Raising a lower bound a few operators at a time: 8 electrons in 7 orbitals of azete

Azete (C₃H₃N, SMILES C1=CN=C1, with its heavy atoms numbered from the left). Bond lengths in Å: N–C4 1.27; C4–H7 1.08. We keep 8 electrons in 7 atom-centred combinations of RHF/6-31G* orbitals, and freeze the other 20. They are 1 = sp(N→C4), 2 = sp(C4→N), 3 = sp(C4→H7), 4 = s(H7), 5 = sp(N), 6 = p(N), 7 = p(C4).

Let a_p and b_p remove an up and a down electron from orbital p, and E_pq = a_p†a_q + b_p†b_q. Then H = Σ h_pq E_pq + ½ Σ (pq|rs) (E_pq E_rs − δ_qr E_ps) is defined by these rounded integrals, with h_pq = h_qp and (pq|rs) = (qp|rs) = (rs|pq). Any others are set to zero. That can drop small repulsion integrals, apart from their mean field, which we add to h. With that and the rounding, this H is only a model of the active space. Energies are in millihartree.
h11 = −4316, h22 = −3751, h33 = −3504, h44 = −2542, h55 = −3783, h66 = −3779, h77 = −3323, h12 = −697, h13 = 78, h14 = −74, h15 = −192, h23 = −123, h24 = −85, h25 = 18, h34 = −403, h35 = −8, h45 = 25, h67 = −94
(11|11) = 1000, (11|22) = 588, (11|33) = 409, (11|44) = 273, (11|55) = 642, (11|66) = 733, (11|77) = 430, (22|22) = 820, (22|33) = 649, (22|44) = 376, (22|55) = 387, (22|66) = 445, (22|77) = 626, (33|33) = 847, (33|44) = 514, (33|55) = 293, (33|66) = 330, (33|77) = 625, (44|44) = 809, (44|55) = 221, (44|66) = 237, (44|77) = 382, (55|55) = 762, (55|66) = 641, (55|77) = 310, (66|66) = 723, (66|77) = 360, (77|77) = 622
(12|12) = 19, (13|13) = 9, (15|15) = 43, (16|16) = 84, (23|23) = 57, (24|24) = 10, (25|25) = 19, (26|26) = 6, (27|27) = 76, (34|34) = 15, (37|37) = 72, (47|47) = 5, (56|56) = 84, (67|67) = 7
(11|12) = 24, (11|13) = −50, (11|14) = −5, (11|15) = 33, (11|23) = 9, (11|24) = 26, (11|25) = −10, (11|34) = −14, (11|67) = −5, (22|12) = 38, (22|15) = 16, (22|23) = 7, (22|24) = 35, (22|25) = −69, (22|34) = −26, (22|45) = −6, (33|13) = 33, (33|15) = 18, (33|24) = 6, (33|25) = −49, (33|35) = −10, (33|45) = −6, (33|67) = −18, (44|13) = 18, (44|15) = 13, (44|23) = 7, (44|24) = −31, (44|25) = −19, (44|34) = 20, (44|35) = −7, (44|45) = −6, (44|67) = −8, (55|12) = −13, (55|13) = −28, (55|23) = 13, (55|24) = 14, (55|25) = 42, (55|34) = −7, (55|45) = 8, (55|67) = −19, (66|13) = −34, (66|15) = 19, (66|23) = 9, (66|24) = 18, (66|25) = 14, (66|34) = −9, (66|67) = −12, (77|12) = 10, (77|13) = 12, (77|15) = 15, (77|24) = 19, (77|25) = −48, (77|34) = −12, (77|45) = −5, (77|67) = −8
(12|23) = 5, (12|25) = −8, (12|67) = 7, (13|23) = −6, (15|23) = 8, (15|25) = −7, (16|17) = 6, (16|26) = 8, (16|27) = 25, (16|36) = −6, (16|37) = 8, (16|56) = 46, (16|57) = −5, (23|24) = −7, (23|25) = 6, (23|35) = −7, (24|25) = −5, (24|34) = −5, (26|27) = 12, (26|37) = 5, (26|56) = 9, (27|37) = 37, (27|47) = 5, (27|56) = 12, (27|57) = −10, (36|37) = −8, (37|56) = 6, (37|57) = −6, (56|57) = −9

E₀ is the lowest energy of this finite-basis H for 8 electrons with total spin 0. ⟨H⟩ is linear in the moments γ_pq = ⟨E_pq⟩ and Γ(pq|rs) = ⟨E_pq E_rs⟩ − δ_qr γ_ps, the spin-free one- and two-electron reduced density matrices (RDMs). As H is real, we can take the state to be real, with γ_pq = γ_qp and Γ(pq|rs) = Γ(rs|pq) = Γ(qp|sr). Minimizing ⟨H⟩ over all values of the moments that meet a chosen set of necessary conditions is a semidefinite program, and gives a lower bound (the variational 2-RDM method, or bootstrap).

Our operators are the excitations E_pq, the triplet excitations M_pq = √6 b_p†a_q, the singlet pairs S_pq = b_q a_p + b_p a_q, the triplet pairs T_pq = √6 a_q a_p, the hole pairs S† and T†, and c_p = √2 a_p and c†. The square roots only clear fractions. Averaging a state over all directions of its spin leaves γ and Γ unchanged, so we always do so, for trial states too. Then γ and Γ determine the averages of our operators' products. Normal ordering gives
⟨E_pq†E_rs⟩ = δ_pr γ_qs + Γ(qp|rs)
⟨M_pq†M_rs⟩ = 3δ_pr γ_qs − Γ(qp|rs) − 2Γ(qs|rp)

The N-representability conditions that we impose are:
- Sum rules, two for the number of electrons and one for the total spin: Σ γ_pp = 8, Σ_r Γ(pq|rr) = 7γ_pq and Σ_r Γ(pr|rq) = −2γ_pq.
- Box bounds: 0 ≤ γ_pp ≤ 2, 0 ≤ Γ(pp|qq) ≤ 4, and any other γ is within ±1 and Γ within ±2.
- ⟨A†A⟩ ≥ 0 for each single operator A above.
- The square O†O has ⟨O†O⟩ ≥ 0 for every real combination O of the operators in a chosen basis, so that their moment matrix ⟨A†B⟩ is positive semidefinite. It has a block for each type of operator, and the constant 1 counts as type E. Complete blocks give the P (S, T), Q (S†, T†) and G (E, M) conditions.

This H is small enough to diagonalize, so we do that first. To make a trial state, we take the main kets of the exact lowest state, and optimize and round their amplitudes. This trial state, which we don't normalize, gives an upper bound. In its kets, pq creates the singlet pair a_p†b_q† + a_q†b_p†, and pp creates a_p†b_p†.
ψ = 50|12 34 55 67⟩ + 49|11 33 55 67⟩ + 49|11 34 55 67⟩ + 47|12 33 55 67⟩ + 41|12 33 55 66⟩ + 39|12 34 55 66⟩ + 38|22 33 55 66⟩ + 38|22 34 55 66⟩ + 37|22 34 55 67⟩ + 35|11 33 55 66⟩ + 35|12 44 55 67⟩ + 33|11 44 55 67⟩ + 33|22 33 55 67⟩ + 32|11 34 55 66⟩ + 32|11 34 55 77⟩ + 31|11 33 55 77⟩ + 27|12 44 55 66⟩ + 27|22 44 55 66⟩ + 27|22 44 55 67⟩ + 25|12 34 55 77⟩ + 23|11 44 55 77⟩ + 23|12 33 55 77⟩ + 21|11 44 55 66⟩ + 19|12 44 55 77⟩ + 15|22 34 55 77⟩ + 13|22 33 55 77⟩ + 12|22 44 55 77⟩ + 4|16 27 34 55⟩ − 3|11 33 45 66⟩ − 3|11 33 66 77⟩ + 3|11 37 46 55⟩ − 3|12 33 45 66⟩ + 3|12 37 46 55⟩ + 3|16 27 33 55⟩ + 3|16 27 44 55⟩ − 2|11 22 34 55⟩ − 2|11 33 45 67⟩ − 2|11 34 66 77⟩ + 2|11 35 44 66⟩ + 2|11 35 44 67⟩ − 2|12 33 45 67⟩ − 2|12 33 66 77⟩ − 2|12 34 66 77⟩ + 2|12 35 44 66⟩ − 2|15 22 33 67⟩ − 2|22 33 45 66⟩ + 2|22 37 46 55⟩ − 2|23 44 55 67⟩ − |11 22 34 67⟩ − |11 23 55 66⟩ − |11 25 34 66⟩ + |11 25 34 77⟩ − |11 25 44 66⟩ + |12 35 44 67⟩ − |12 44 66 77⟩ − |12 55 66 77⟩ − |13 44 55 67⟩ − |15 22 33 77⟩ − |15 22 34 67⟩ − |15 22 34 77⟩ − |22 33 45 67⟩ + |24 33 55 67⟩
Its energy is U ≈ −18570.989, and its correlation energy, counted from the determinant of its most occupied natural orbitals, is 76. The orbitals hold 1.10, 0.90, 1.14, 0.86, 2.00, 1.13 and 0.87 electrons. By the gap we mean U minus the lower bound, and by a gain or loss a rise or fall of the lower bound. We also solve with complete blocks beforehand, and use that bound and E₀ to judge our progress and decide when to stop.

We start from 67 operators, and add 28 by a quick search that, after each solve, takes the candidate with the highest estimated gain per operator. That gives this basis:
Complete blocks: c, c†
Block E: all but E14, E15, E17, E23, E25, E26, E27, E32, E35, E41, E45, E46, E47, E57, E63, E64, E65, E71 and E74
Block M: M11, M12, M21, M22, M25, M27, M33, M34, M37, M41, M43, M44, M55, M66, M67, M74, M76, M77
Block S: S11, S12, S22, S33, S34, S44, S55, S66, S67, S77
Block S†: all but S14†, S16†, S17†, S24†, S26†, S27†, S36†, S37†, S45†, S46†, S47†, S56† and S57†
Block T: T12, T34, T67
Block T†: T12†, T15†, T34†, T67†
The bound is then −18720.2.

At each step we look for single operators or small groups that would rule out the current minimizer, and shortlist them, mainly by cheap estimates that use ψ. We try each candidate by solving again, and keep the one that raises the bound most per operator. Those that we show or work through are picked afterwards: the winner, and a sample that favours large gains and violations. Choices are made before rounding, and ties or very near ties are broken arbitrarily. Gains, losses and computed bounds follow from the rounded gaps, so a very small gain or loss shows as zero. Moments, matrix entries, weights and other diagnostics are each rounded from unrounded values, so they can disagree in the last digits, or show as zero when small. Numbers are computed in floating point unless they are called proved. Proved bounds are rounded outwards, and the windows between them come from the printed numbers, as do percentages. By the minimizer we mean the optimal moments, taken near their analytic centre if they aren't unique.

In tables, O combines the new operators, and perhaps some already in the basis, so that its square has a negative average at the minimizer.

Steps 1 to 5, showing only what we keep:
step | gap | add | O | ⟨O†O⟩ | in ψ | gain
1 | 149.2 | E32 | E32 + 0.7 E66 − 0.6 E44 | −3.5 | 0.79 | 26.1
2 | 123.1 | E26 | E16 − 0.9 E36 + 0.8 E26 | −1.1 | 0.43 | 21.1
3 | 102.0 | E27, E47 | E27 + E47 | −3.0 | 1.0 | 40.2
4 | 61.8 | M42 | M12 − 0.9 M42 | −4.6 | 2.3 | 7.9
5 | 53.9 | E25 | E66 − 0.8 E77 − 0.7 E67 + 0.5 E76 − 0.3 E22 + 0.2 E25 | −0.046 | 0.045 | 5.8

The dual solution is a certificate: it writes ⟨H⟩ as the bound plus nonnegative terms, such as weighted squares. A term's slack is its value in ψ, so the slacks add up to the gap and show where the bound, or ψ, falls short. In a tight certificate, an operator's square can therefore have a large weight only if the operator nearly annihilates ψ. A certificate's split into squares isn't unique, so squares that we quote in different places can come from different splits. If a square averages to −v at the minimizer, forcing it up to zero should raise the bound by about kv²/2, where k is its stiffness. A new operator often gains more than that, since it allows other squares too. One extra solve gives the stiffness of every square: 1/k = gᵀ(∇²Φ)⁻¹g, where g is the gradient of that average with respect to the independent moments, and Φ = −μ Σ log det is the interior-point solver's barrier, summed over the blocks and scalar inequalities, at the central path's point with μ = gap/200.

Step 6. The gap is 48.1. We try 30 candidates, and show 9.
Terms with most slack, taking at most one from each block: the square of E62 + 0.99 E37 + 0.85 E72 + 0.66 E27 + … with weight 27 has 10; the square of c4 − 0.88 c3 + 0.8 c2 − 0.76 c1 + … with weight 57 has 3.2; the square of S55† + 0.59 S34† + 0.39 S44† + 0.33 S66† + … with weight 46 has 3.0.
The off-diagonal moments that lower the minimizer's energy most, relative to ψ, are Γ(27|73) = −0.11 (0.00 in ψ; coefficient 74 in ⟨H⟩, counting every term with this moment), γ15 = 0.016 (−0.006 in ψ; coefficient −384 in ⟨H⟩), Γ(16|65) = −0.07 (0.00 in ψ; coefficient 92 in ⟨H⟩) and Γ(27|72) = −0.47 (−0.40 in ψ; coefficient 76 in ⟨H⟩).
add | lowest eigenvector of the enlarged matrix | eigenvalue −v | eigenvector's square in ψ | k | kv²/2 | gain
E14 | 0.6 E14 − 0.4 E52 − 0.3 E44 − 0.3 E13 + … | −0.19 | 0.019 | 1.1 | <0.1 | 2.9
E15 | 0.5 E32 + 0.5 E15 + 0.4 E25 + 0.2 E42 + … | −0.093 | 0.018 | 20 | 0.1 | 2.5
E23 | 0.6 E23 + 0.4 E51 − 0.3 E24 − 0.3 E52 + … | −0.15 | 0.012 | 100 | 1.1 | 3.5
M15 | 0.6 M67 + 0.5 M15 + 0.5 M25 + 0.3 M76 + … | −0.34 | 0.044 | 0.21 | <0.1 | 1.2
M32 | 0.6 M67 − 0.6 M32 − 0.3 M41 − 0.2 M42 + … | −0.51 | 0.034 | 17 | 2.2 | 3.1
S35 | 0.5 S22 − 0.5 S12 + 0.5 S33 − 0.2 S35 + … | −0.048 | 0.053 | 520 | 0.6 | 1.3
S16†, S26† | 0.8 S16† + 0.5 S26† | −0.032 | 0.0087 | 2500 | 1.3 | 1.9
S17†, S27†, S56† | 0.7 S56† − 0.5 S27† − 0.4 S17† | −0.21 | 0.006 | 34 | 0.7 | 1.0
T35 | 0.9 T34 − 0.5 T12 + 0.09 T35 + … | −0.026 | 0.019 | 1300 | 0.4 | 0.8
We keep E23, which moves an electron from sp(C4→H7) to sp(C4→N). The operator E23 + 1.1 E13 puts an electron into the bonding combination of sp(C4→N) and sp(N→C4), φ2 + 1.1φ1 (where φ_p is orbital p), which already holds 1.98 electrons. So its square averages to only 0.021 in ψ, against 0.63 for E23 alone. The new certificate has E23 in the square of E23 − 0.64 E24 + 0.47 E13 + 0.46 E44 + …, with weight 44.

Step 7. The gap is 44.6. We try 30 candidates, and show 9.
The minimizer has Γ(27|63) = −0.14 (0.00 in ψ; coefficient 0 in ⟨H⟩) and Γ(27|73) = −0.10 (0.00 in ψ; coefficient 74 in ⟨H⟩). For A = E72, B = E63, C = E73 and D = E61,
⟨A†A⟩ = γ22 + Γ(27|72) = 0.43
⟨A†B⟩ = Γ(27|63) = −0.14, ⟨B†B⟩ = γ33 + Γ(36|63) = 0.56
⟨A†C⟩ = γ23 + Γ(27|73) = −0.12, ⟨B†C⟩ = Γ(36|73) = −0.52, ⟨C†C⟩ = γ33 + Γ(37|73) = 0.56
⟨A†D⟩ = Γ(16|72) = −0.40, ⟨B†D⟩ = γ13 + Γ(16|63) = 0.00, ⟨C†D⟩ = Γ(16|73) = 0.05, ⟨D†D⟩ = γ11 + Γ(16|61) = 0.40
So O = A + 0.9B + 0.8C + 0.7D has ⟨O†O⟩ = −0.26, against 0.13 in ψ.
Adding E63 would give the enlarged matrix the lowest eigenvalue −0.12, whose eigenvector's square has stiffness 36, which suggests a gain of 0.3. It gains 2.6.
Other candidates:
add | eigenvector | −v | in ψ | k | kv²/2 | gain
E14 | 0.7 E14 − 0.4 E52 + 0.3 E67 − 0.2 E66 + … | −0.23 | 0.035 | 1.2 | <0.1 | 4.0
E41 | 0.7 E41 − 0.2 E77 + 0.2 E76 − 0.2 E42 + … | −0.18 | 0.050 | 0.93 | <0.1 | 3.6
M15 | 0.6 M67 + 0.5 M15 + 0.5 M25 + 0.3 M76 + … | −0.33 | 0.044 | 0.19 | <0.1 | 1.2
M23 | 0.6 M76 − 0.4 M12 + 0.4 M67 − 0.1 M23 + … | −0.017 | 0.10 | 280 | <0.1 | 0.2
M32 | 0.7 M67 − 0.6 M32 − 0.3 M41 − 0.2 M42 + … | −0.38 | 0.029 | 22 | 1.6 | 1.9
S35 | 0.6 S33 + 0.4 S77 − 0.4 S67 − 0.2 S35 + … | −0.040 | 0.044 | 400 | 0.3 | 1.2
T35 | T34 + 0.09 T12 + 0.08 T35 + 0.05 T67 | −0.021 | 0.013 | 2600 | 0.6 | 1.0
T16†, T26†, T27† | 0.8 T26† + 0.6 T16† + 0.3 T27† | −0.036 | 0.0073 | 2200 | 1.4 | 1.9
We keep E14, which moves an electron from s(H7) to sp(N→C4). To see why E14 and E23 go together, note that E14|12 34 55 67⟩ = −E23|11 33 55 67⟩. These kets have amplitudes 50 and 49 in ψ, so they cancel in E14 + E23. Its square averages to 0.051 in ψ, against 0.39 for E14 alone. The new certificate has E14 in the square of E14 + 0.44 E23 − 0.21 E11 − 0.4 + …, with weight 117, and its cross terms with E14 supply −142 of the coefficient −148 of γ14 in ⟨H⟩.

Step 8. The gap is 40.6. We try 29 candidates, and show 9.
Slack in each block or other part of the certificate, leaving out any that rounds to zero: E 28.3, M 5.9, S 1.1, S† 4.2, T† 0.7, c† 0.4.
The minimizer has Γ(16|75) = 0.10 (0.01 in ψ; coefficient −10 in ⟨H⟩) and Γ(26|75) = 0.08 (−0.01 in ψ; coefficient 0 in ⟨H⟩). For A = M67, B = M15, C = M25 and D = M76,
⟨A†A⟩ = 3γ77 − 2Γ(66|77) − Γ(67|76) = 0.59
⟨A†B⟩ = −Γ(15|76) − 2Γ(16|75) = −0.22, ⟨B†B⟩ = 3γ55 − 2Γ(11|55) − Γ(15|51) = 2.66
⟨A†C⟩ = −Γ(25|76) − 2Γ(26|75) = −0.25, ⟨B†C⟩ = −2Γ(12|55) − Γ(15|52) = −2.88, ⟨C†C⟩ = 3γ55 − 2Γ(22|55) − Γ(25|52) = 3.25
⟨A†D⟩ = −3Γ(67|67) = −0.83, ⟨B†D⟩ = −Γ(15|67) − 2Γ(17|65) = −0.08, ⟨C†D⟩ = −Γ(25|67) − 2Γ(27|65) = −0.11, ⟨D†D⟩ = 3γ66 − 2Γ(66|77) − Γ(67|76) = 1.37
So O = A + 0.9B + 0.8C + 0.6D has ⟨O†O⟩ = −0.81, against 0.14 in ψ.
Adding M15 would give eigenvalue −0.33 and stiffness 0.23, so we expect less than 0.1. It gains 1.8.
Other candidates:
add | eigenvector | −v | in ψ | k | kv²/2 | gain
E41 | 0.6 E52 + 0.6 E41 − 0.3 E42 + 0.2 E31 + … | −0.095 | 0.0061 | 8.4 | <0.1 | 3.1
E64 | 0.6 E64 + 0.5 E72 + 0.4 E73 + 0.4 E61 + … | −0.19 | 0.031 | 3.0 | 0.1 | 1.6
E74 | 0.5 E74 − 0.5 E73 − 0.4 E72 − 0.4 E16 + … | −0.13 | 0.023 | 2.6 | <0.1 | 2.8
M14 | 0.7 M76 + 0.4 M66 − 0.4 M14 − 0.3 M77 + … | −0.19 | 0.21 | 13 | 0.2 | 1.1
M24 | 0.8 M76 + 0.4 M66 − 0.2 M12 − 0.2 M24 + … | −0.047 | 0.15 | 70 | 0.1 | 0.4
M32 | 0.7 M67 − 0.6 M32 − 0.3 M42 − 0.2 M41 + … | −0.33 | 0.040 | 25 | 1.4 | 1.7
S23 | 0.6 S77 − 0.5 S11 + 0.4 S33 + 0.2 S23 + … | −0.011 | 0.026 | 760 | <0.1 | 0.1
T45 | T34 + 0.1 T45 − 0.09 T12 | −0.028 | 0.019 | 2200 | 0.9 | 1.2
We keep E41, which moves an electron from sp(N→C4) to s(H7). The operator E41 − 1.1 E42 takes an electron from the antibonding combination of sp(N→C4) and sp(C4→N), φ1 − 1.1φ2, which holds only 0.017 electrons. So its square averages to only 0.021 in ψ, against 0.63 for E41 alone. The new certificate has E41 in the square of E33 + 0.98 E44 − 0.89 E41 + 0.59 E42 − 0.64 + …, with weight 39, and its cross terms with E41 supply −23 of the coefficient −148 of γ14 in ⟨H⟩.

Step 9. The gap is 37.5. We try 29 candidates, and show 7.
The minimizer has Γ(27|73) = −0.11 (0.00 in ψ; coefficient 74 in ⟨H⟩) and Γ(27|74) = 0.09 (0.00 in ψ; coefficient 10 in ⟨H⟩). For A = E73, B = E74, C = E72 and D = E62,
⟨A†A⟩ = γ33 + Γ(37|73) = 0.57
⟨A†B⟩ = γ34 + Γ(37|74) = 0.56, ⟨B†B⟩ = γ44 + Γ(47|74) = 0.55
⟨A†C⟩ = γ23 + Γ(27|73) = −0.13, ⟨B†C⟩ = γ24 + Γ(27|74) = 0.11, ⟨C†C⟩ = γ22 + Γ(27|72) = 0.43
⟨A†D⟩ = Γ(26|73) = 0.00, ⟨B†D⟩ = Γ(26|74) = −0.05, ⟨C†D⟩ = Γ(26|72) = −0.41, ⟨D†D⟩ = γ22 + Γ(26|62) = 0.45
So O = A − B + 0.9C + 0.6D has ⟨O†O⟩ = −0.30, against 0.12 in ψ.
Adding E74 would give eigenvalue −0.14 and stiffness 4.4, so we expect less than 0.1. It gains 3.5.
Other candidates:
add | eigenvector | −v | in ψ | k | kv²/2 | gain
E45 | 0.6 E33 − 0.5 E55 + 0.3 E44 + 0.1 E45 + … | −0.013 | 0.011 | 1600 | 0.1 | 1.7
E57 | 0.7 E57 − 0.5 E26 − 0.4 E16 + 0.2 E27 + … | −0.14 | 0.025 | 2.8 | <0.1 | 0.6
M15 | 0.6 M67 + 0.5 M15 + 0.5 M25 + 0.3 M76 + … | −0.34 | 0.053 | 0.23 | <0.1 | 2.0
M32 | 0.7 M67 − 0.6 M32 − 0.3 M42 − 0.2 M41 + … | −0.31 | 0.033 | 25 | 1.2 | 1.4
M51 | 0.7 M51 + 0.5 M76 + 0.3 M67 − 0.3 M77 + … | −0.28 | 0.063 | 0.12 | <0.1 | 1.7
T16†, T26†, T27† | 0.8 T26† + 0.6 T16† + 0.3 T27† | −0.036 | 0.0069 | 2200 | 1.4 | 1.7
We keep E74, which moves an electron from s(H7) to p(C4). The operator E74 − 0.9 E73 takes an electron from the antibonding combination of s(H7) and sp(C4→H7), φ4 − 0.9φ3, which holds only 0.019 electrons. So its square averages to only 0.020 in ψ, against 0.52 for E74 alone. The new certificate has E74 in the square of E37 + 0.98 E73 − 0.92 E74 + 0.75 E47 + …, with weight 30.

Step 10. The gap is 34.0. We try 30 candidates, and show 8.
(a) The minimizer has Γ(16|75) = 0.15 (0.01 in ψ; coefficient −10 in ⟨H⟩), Γ(26|75) = 0.13 (−0.01 in ψ; coefficient 0 in ⟨H⟩), γ66 = 1.14, γ77 = 0.88, Γ(16|61) = −0.69, Γ(16|62) = −0.55, Γ(26|62) = −0.45 and Γ(57|75) = −0.85. For O = E57 − 0.8 E16 − 0.7 E26,
⟨O†O⟩ = [γ77 + Γ(57|75)] + 0.64[γ66 + Γ(16|61)] + 0.49[γ66 + Γ(26|62)] − 1.6Γ(16|75) − 1.4Γ(26|75) + 1.12Γ(16|62) = 0.03 + 0.29 + 0.34 − 0.24 − 0.18 − 0.62 = −0.38, against 0.016 in ψ.
Adding E57 would give eigenvalue −0.26 and stiffness 23, so we expect 0.8. It gains 1.9.
(b) The minimizer has Γ(17|36) = −0.14 (0.00 in ψ; coefficient 0 in ⟨H⟩) and Γ(17|37) = 0.07 (0.00 in ψ; coefficient 0 in ⟨H⟩). For A = E72, B = E71, C = E37 and D = E36,
⟨A†A⟩ = γ22 + Γ(27|72) = 0.44
⟨A†B⟩ = γ12 + Γ(17|72) = 0.54, ⟨B†B⟩ = γ11 + Γ(17|71) = 0.67
⟨A†C⟩ = Γ(27|37) = −0.04, ⟨B†C⟩ = Γ(17|37) = 0.07, ⟨C†C⟩ = γ77 + Γ(37|73) = 0.33
⟨A†D⟩ = Γ(27|36) = 0.00, ⟨B†D⟩ = Γ(17|36) = −0.14, ⟨C†D⟩ = γ67 + Γ(36|73) = 0.37, ⟨D†D⟩ = γ66 + Γ(36|63) = 0.56
So O = A − 0.9B + 0.8C − 0.7D has ⟨O†O⟩ = −0.26, against 0.062 in ψ.
Adding E71 would give eigenvalue −0.12 and stiffness 9.1, so we expect 0.1. It gains 5.4.
Gains from other candidates: M15 → 2.4; M51 → 2.2; M52 → 1.9; S17†, S27† and S56† → 1.2; T13† → 0.2; T25† → 1.1.
We keep E71, which moves an electron from sp(N→C4) to p(C4). The operator E71 − 1.1 E72 takes an electron from the antibonding combination of sp(N→C4) and sp(C4→N), φ1 − 1.1φ2, which holds only 0.017 electrons. So its square averages to only 0.027 in ψ, against 0.64 for E71 alone. The new certificate has E71 in the square of E72 + 0.73 E62 − 0.63 E71 − 0.37 E61 + …, with weight 79.

Step 11. The gap is 28.60. We try 29 candidates, and show 10.
(a) The minimizer has Γ(47|75) = 0.24 (0.01 in ψ; coefficient 0 in ⟨H⟩). For A = M54, B = M76 and C = M77,
⟨A†A⟩ = 3γ44 − 2Γ(44|55) − Γ(45|54) = 0.04
⟨A†B⟩ = −Γ(45|76) − 2Γ(46|75) = 0.09, ⟨B†B⟩ = 3γ66 − 2Γ(66|77) − Γ(67|76) = 1.45
⟨A†C⟩ = −Γ(45|77) − 2Γ(47|75) = −0.40, ⟨B†C⟩ = 3γ67 − 3Γ(67|77) = 1.62, ⟨C†C⟩ = 3γ77 − 3Γ(77|77) = 1.96
So O = A − 0.7B + 0.7C has ⟨O†O⟩ = −0.56, against 0.053 in ψ.
Adding M54 would give eigenvalue −0.35 and stiffness 0.040, so we expect less than 0.01. It gains 0.45.
(b) The minimizer has Γ(17|73) = −0.06 (0.00 in ψ; coefficient 0 in ⟨H⟩) and Γ(27|73) = −0.05 (0.00 in ψ; coefficient 74 in ⟨H⟩). For A = E17, B = E37, C = E27 and D = E47,
⟨A†A⟩ = γ77 + Γ(17|71) = 0.41
⟨A†B⟩ = Γ(17|73) = −0.057, ⟨B†B⟩ = γ77 + Γ(37|73) = 0.31
⟨A†C⟩ = Γ(17|72) = −0.432, ⟨B†C⟩ = Γ(27|73) = −0.054, ⟨C†C⟩ = γ77 + Γ(27|72) = 0.46
⟨A†D⟩ = Γ(17|74) = 0.00, ⟨B†D⟩ = Γ(37|74) = −0.41, ⟨C†D⟩ = Γ(27|74) = 0.00, ⟨D†D⟩ = γ77 + Γ(47|74) = 0.57
So O = A + B + 0.9C + 0.6D has ⟨O†O⟩ = −0.18, against 0.049 in ψ.
Adding E17 would give eigenvalue −0.083 and stiffness 0.57, so we expect less than 0.01. It gains 3.38.
Gains from other candidates: E35 → 1.48; E65 → 1.45; M15 → 1.90; M23 → 0.21; M51 → 2.37; M52 → 1.64; S17†, S27† and S56† → 0.98; T35 → 0.78.
We keep E17, which moves an electron from p(C4) to sp(N→C4). The operator E17 + 0.9 E27 puts an electron into the bonding combination of sp(N→C4) and sp(C4→N), φ1 + 0.9φ2, which already holds 1.98 electrons. So its square averages to only 0.014 in ψ, against 0.40 for E17 alone. The new certificate has E17 in the square of E72 + E62 + 0.87 E17 + 0.78 E27 − 0.72 E16 + …, with weight 31, and its cross terms with E17 supply −39 of the coefficient −188 of γ67 in ⟨H⟩.

Step 12. The gap is 25.22. We try 29 candidates, and show 9.
Slack by part: single operators 0.1, E 16.0, M 3.3, S 0.8, S† 3.7, T† 0.7, c† 0.6.
(a) The minimizer has Γ(26|75) = 0.12 (−0.01 in ψ; coefficient 0 in ⟨H⟩) and Γ(26|65) = 0.07 (0.00 in ψ; coefficient 18 in ⟨H⟩). For A = M52, B = M76 and C = M66,
⟨A†A⟩ = 3γ22 − 2Γ(22|55) − Γ(25|52) = 0.03
⟨A†B⟩ = −Γ(25|76) − 2Γ(26|75) = −0.30, ⟨B†B⟩ = 3γ66 − 2Γ(66|77) − Γ(67|76) = 1.42
⟨A†C⟩ = −Γ(25|66) − 2Γ(26|65) = −0.13, ⟨B†C⟩ = −3Γ(66|67) = −1.62, ⟨C†C⟩ = 3γ66 − 3Γ(66|66) = 1.93
So O = A + 0.8B + 0.6C has ⟨O†O⟩ = −0.56, against 0.047 in ψ.
Adding M52 would give eigenvalue −0.33 and stiffness 17, so we expect 0.93. It gains 1.74.
(b) The minimizer has Γ(47|75) = 0.22 (0.01 in ψ; coefficient 0 in ⟨H⟩), γ77 = 0.88, Γ(37|73) = −0.57, Γ(37|74) = −0.41, Γ(37|75) = 0.02, Γ(47|74) = −0.30 and Γ(57|75) = −0.86. For O = E57 − 0.7 E37 − 0.7 E47,
⟨O†O⟩ = [γ77 + Γ(57|75)] + 0.49[γ77 + Γ(37|73)] + 0.49[γ77 + Γ(47|74)] − 1.4Γ(37|75) − 1.4Γ(47|75) + 0.98Γ(37|74) = 0.02 + 0.15 + 0.28 − 0.03 − 0.31 − 0.40 = −0.29, against 0.015 in ψ.
Adding E57 would give eigenvalue −0.26 and stiffness 3.9, so we expect 0.13. It gains 3.29.
Gains from other candidates: E65 → 2.47; M15 → 2.35; M31 → 0.10; M51 → 2.24; M53 → 0.48; M54 → 0.58; S35 → 0.94.
We keep E57, which moves an electron from p(C4) to sp(N). Since E57 puts an electron into the nearly full sp(N), it nearly annihilates ψ, and its square averages to only 0.0018 there. The new certificate has E57 in the square of E57 + 0.89 E27 + 0.75 E17 − 0.35 E56 + …, with weight 16, and its cross terms with E57 supply −11 of the coefficient −18 of Γ(56|75) in ⟨H⟩.

Step 13. The gap is 21.93. We try 30 candidates, and show 9.
Terms with most slack: the square of E33 + 0.69 E44 + 0.64 E77 − 2.27 + … with weight 310 has 2.9; the square of S55† + 0.78 S34† + 0.55 S44† + 0.34 S33† + … with weight 56 has 1.7.
Off the diagonal, the energy is lowered most by Γ(16|65) = −0.05 (0.00 in ψ; coefficient 92 in ⟨H⟩), γ15 = 0.005 (−0.006 in ψ; coefficient −384 in ⟨H⟩), Γ(37|73) = −0.57 (−0.52 in ψ; coefficient 72 in ⟨H⟩) and γ14 = 0.030 (0.010 in ψ; coefficient −148 in ⟨H⟩).
add | eigenvector | −v | in ψ | k | kv²/2 | gain
E35 | 0.5 E33 + 0.4 E44 − 0.4 E55 − 0.1 E35 + … | −0.011 | 0.010 | 9100 | 0.55 | 1.58
E65 | 0.4 E65 − 0.4 E72 + 0.4 E37 − 0.3 E62 + … | −0.059 | 0.024 | 390 | 0.68 | 1.49
M51 | 0.7 M51 − 0.3 M77 + 0.3 M33 − 0.3 M66 + … | −0.11 | 0.014 | 93 | 0.56 | 0.83
M52 | 0.7 M52 − 0.3 M33 − 0.3 M43 + 0.3 M66 + … | −0.11 | 0.013 | 77 | 0.47 | 0.63
S13 | 0.6 S44 − 0.5 S12 − 0.5 S33 − 0.06 S13 + … | −0.0017 | 0.0079 | 9500 | 0.01 | 0.04
S15 | 0.6 S34 + 0.5 S12 − 0.4 S22 + 0.04 S15 + … | −0.0020 | 0.0051 | 17000 | 0.03 | 0.12
S35 | 0.7 S33 − 0.7 S44 + 0.2 S22 − 0.1 S35 + … | −0.015 | 0.013 | 4300 | 0.48 | 0.70
T45 | T34 − 0.2 T12 + 0.09 T45 + … | −0.016 | 0.012 | 3800 | 0.49 | 0.55
T35† | 0.7 T67† − 0.7 T35† + 0.1 T12† + 0.07 T34† + … | −0.074 | 0.0042 | 54 | 0.15 | 0.26
We keep E35, which moves an electron from sp(N) to sp(C4→H7).

Step 14. The gap is 20.35. We try 31 candidates, and show 9.
(a) The minimizer has Γ(37|73) = −0.56 (−0.52 in ψ; coefficient 72 in ⟨H⟩) and Γ(37|56) = −0.05 (0.00 in ψ; coefficient 12 in ⟨H⟩). For A = E37, B = E47, C = E65 and D = E75,
⟨A†A⟩ = γ77 + Γ(37|73) = 0.3169
⟨A†B⟩ = Γ(37|74) = −0.4118, ⟨B†B⟩ = γ77 + Γ(47|74) = 0.567
⟨A†C⟩ = Γ(37|56) = −0.047, ⟨B†C⟩ = Γ(47|56) = −0.046, ⟨C†C⟩ = γ55 + Γ(56|65) = 0.863
⟨A†D⟩ = Γ(37|57) = 0.008, ⟨B†D⟩ = Γ(47|57) = 0.018, ⟨C†D⟩ = Γ(56|75) = −0.901, ⟨D†D⟩ = γ55 + Γ(57|75) = 1.121
So O = A + 0.7B + 0.4C + 0.3D has ⟨O†O⟩ = −0.010, against 0.039 in ψ.
Adding E65 would give eigenvalue −0.043 and stiffness 440, so we expect 0.41. It gains 1.16.
(b) The minimizer has Γ(16|65) = −0.04 (0.00 in ψ; coefficient 92 in ⟨H⟩). For A = M51, B = M66 and C = M77,
⟨A†A⟩ = 3γ11 − 2Γ(11|55) − Γ(15|51) = 0.027
⟨A†B⟩ = −Γ(15|66) − 2Γ(16|65) = 0.066, ⟨B†B⟩ = 3γ66 − 3Γ(66|66) = 1.95
⟨A†C⟩ = −Γ(15|77) − 2Γ(17|75) = 0.012, ⟨B†C⟩ = −Γ(66|77) − 2Γ(67|76) = −1.943, ⟨C†C⟩ = 3γ77 − 3Γ(77|77) = 1.97
So O = A − 0.8B − 0.7C has ⟨O†O⟩ = −0.058, against 0.039 in ψ.
Adding M51 would give eigenvalue −0.076 and stiffness 130, so we expect 0.38. It gains 0.64.
Gains from other candidates: M31 → 0.08; M31 and M32 → 0.16; M52 → 0.45; S35 → 0.32; S16†, S26† and S27† → 1.00; T35 → 0.07; T35† → 0.18.
We keep E65, which moves an electron from sp(N) to p(N).

Steps 15 to 23, showing only what we keep:
step | gap | add | O | ⟨O†O⟩ | in ψ | gain
15 | 19.19 | E64 | E64 + 0.7 E73 | −0.028 | 0.039 | 0.55
16 | 18.64 | E46 | E57 + 0.9 E46 + 0.6 E36 − 0.5 E56 − 0.3 E47 | −0.081 | 0.013 | 0.54
17 | 18.10 | E63 | E64 − 0.8 E63 − 0.7 E72 + 0.6 E71 | −0.048 | 0.025 | 0.59
18 | 17.51 | E15 | (no short one found with round coefficients and a sizeable violation) | – | – | 0.49
19 | 17.02 | M45 | M55 + 0.8 M43 + 0.6 M34 − 0.35 M44 − 0.1 M45 | −0.011 | 0.019 | 0.41
20 | 16.61 | M16, M17, M26 | M17 − 0.8 M16 − 0.8 M26 + 0.8 M27 | −0.25 | 0.007 | 1.00
21 | 15.61 | E45 | E35 + 0.9 E45 − 0.8 E22 + 0.7 E11 − 0.7 E12 + 0.6 E21 | −0.038 | 0.060 | 0.20
22 | 15.41 | S35 | S33 − S34 + 0.56 S22 − 0.4 S12 − 0.1 S35 | −0.0056 | 0.014 | 0.19
23 | 15.22 | T23† | T12† + 0.4 T67† + 0.05 T23† | −0.0026 | 0.0060 | 0.19

At step 21 we also tried adding many operators at once and pruning them, but got no better small group. With 26 operators added, the bound is −18586.02 and the gap is 15.03. We stop here, because little is left to gain in this way.

To judge what completing one block would gain, we can add up kv²/2 over the negative eigenvectors that it would have at the last minimizer:
block | lowest eigenvalue | Σ kv²/2 | gain
M | −0.039 | 0.49 | 1.36
S | −0.026 | 0.24 | 0.49
S† | −0.026 | 0.35 | 1.22
T | −0.0017 | 0.01 | 0.04
T† | −0.022 | 0.22 | 0.86
Completing every block, which gives all of P, Q and G, would leave a gap of 12.49. Adding the T1 and T2 conditions as well, ⟨O†O + OO†⟩ ≥ 0 for every cubic O, would leave 5.66.

To see which of the first 18 choices still matter, we take each out of the final basis in turn:
operators | gain when added | loss if removed now
E32 | 26.1 | 3.38
E26 | 21.1 | 4.02
E27, E47 | 40.2 | 5.73
M42 | 7.9 | 0.06
E25 | 5.8 | 2.25
E23 | 3.5 | 1.99
E14 | 4.0 | 1.45
E41 | 3.1 | 1.79
E74 | 3.5 | 0.64
E71 | 5.4 | 4.11
E17 | 3.38 | 2.42
E57 | 3.29 | 0.72
E35 | 1.58 | 0.23
E65 | 1.16 | 0.35
E64 | 0.55 | 0.60
E46 | 0.54 | 0.51
E63 | 0.59 | 0.68
E15 | 0.49 | 0.45

Call an orbital full if it holds over 1.5 electrons in ψ, empty if under 0.5, and otherwise half-full. This is what the bound loses when a whole class of operators is taken out of the basis, leaving aside the constant and any linear operators:
block | takes electrons from | puts them into | operators | loss
E | half-full | half-full | 36 | 2100
E | full | half-full | 6 | 8.96
E | half-full | full | 6 | 102.6
E | full | full | 1 | 0.00
M | half-full | half-full | 20 | 23.8
M | full | half-full | 2 | 0.51
M | full | full | 1 | 0.00
S | half-full, half-full | – | 9 | 3.72
S | full, half-full | – | 1 | 0.21
S | full, full | – | 1 | 0.53
S† | – | half-full, half-full | 11 | 8.45
S† | – | full, half-full | 3 | 2.00
S† | – | full, full | 1 | 5.61
T | half-full, half-full | – | 3 | 0.00
T† | – | half-full, half-full | 4 | 1.42
T† | – | full, half-full | 1 | 0.00

A cheaper search takes the candidate with the highest score per operator at each step, without trying the others. Let −v be the lowest eigenvalue that the candidate's block would have at the minimizer, and s the average in ψ of that eigenvector's square. To offset the factors √6, we divide the violations in blocks M, T and T† by 3 before comparing them. From the same start, each score picks up to 13 operators, and stops sooner if it finds no candidate that fits. These are its picks, and the gap after each:
By the violation v: E32 → 123.1; E64 → 114.1; E14 → 100.8; S24† → 94.7; E63 → 84.4; E26 → 70.0; E27 → 54.8; E57 → 52.9; E74 → 50.9; E47 → 44.1; E23 → 38.9; E71 → 30.6; E17 → 27.24.
By the relative violation v/(v + s): T45† → 148.8; T35† → 148.0; T25† → 147.9; S14† → 143.3; E14 → 140.3; E32 → 116.2; S24† → 110.8; E64 → 90.6; M42 → 87.4; M54 → 85.8; E27 → 78.4; M52 → 64.9; M32 → 47.7.
By their product v²/(v + s): E32 → 123.1; E64 → 114.1; E14 → 100.8; S24† → 94.7; E63 → 84.4; E26 → 70.0; E27 → 54.8; E57 → 52.9; E74 → 50.9; E47 → 44.1; E23 → 38.9; E71 → 30.6; E17 → 27.24.
The search above left 21.93 after 13 operators.

The sum-of-squares certificate for the conditions that we chose, rounded to rational numbers and verified in exact arithmetic, proves E₀ ≥ −18586.02. These are some of its main squares:
weight | operator | slack
474 | E44 + 0.5 E33 + 0.28 E77 − 1.62 + … | 1.3
342 | E22 + 0.52 E12 + 0.47 E77 − 1.77 + … | 1.0
241 | E33 − 0.46 E34 + 0.37 E43 − 1.21 + … | 1.0
195 | E11 − 0.47 E12 + 0.42 E21 − 1.18 + … | 0.4
80 | M33 + 0.43 M44 − 0.4 M34 + 0.29 M43 + … | 0.7
38 | M44 + 0.7 M34 − 0.53 M43 − 0.35 M22 + … | 0.3

With the trial state, we have proved −18586.02 ≤ E₀ ≤ −18570.98, a window of 15.04, or 20% of ψ's correlation energy. Our earlier diagonalization gave E₀ ≈ −18576.48, so the lower bound is off by 9.54 and the upper by 5.50.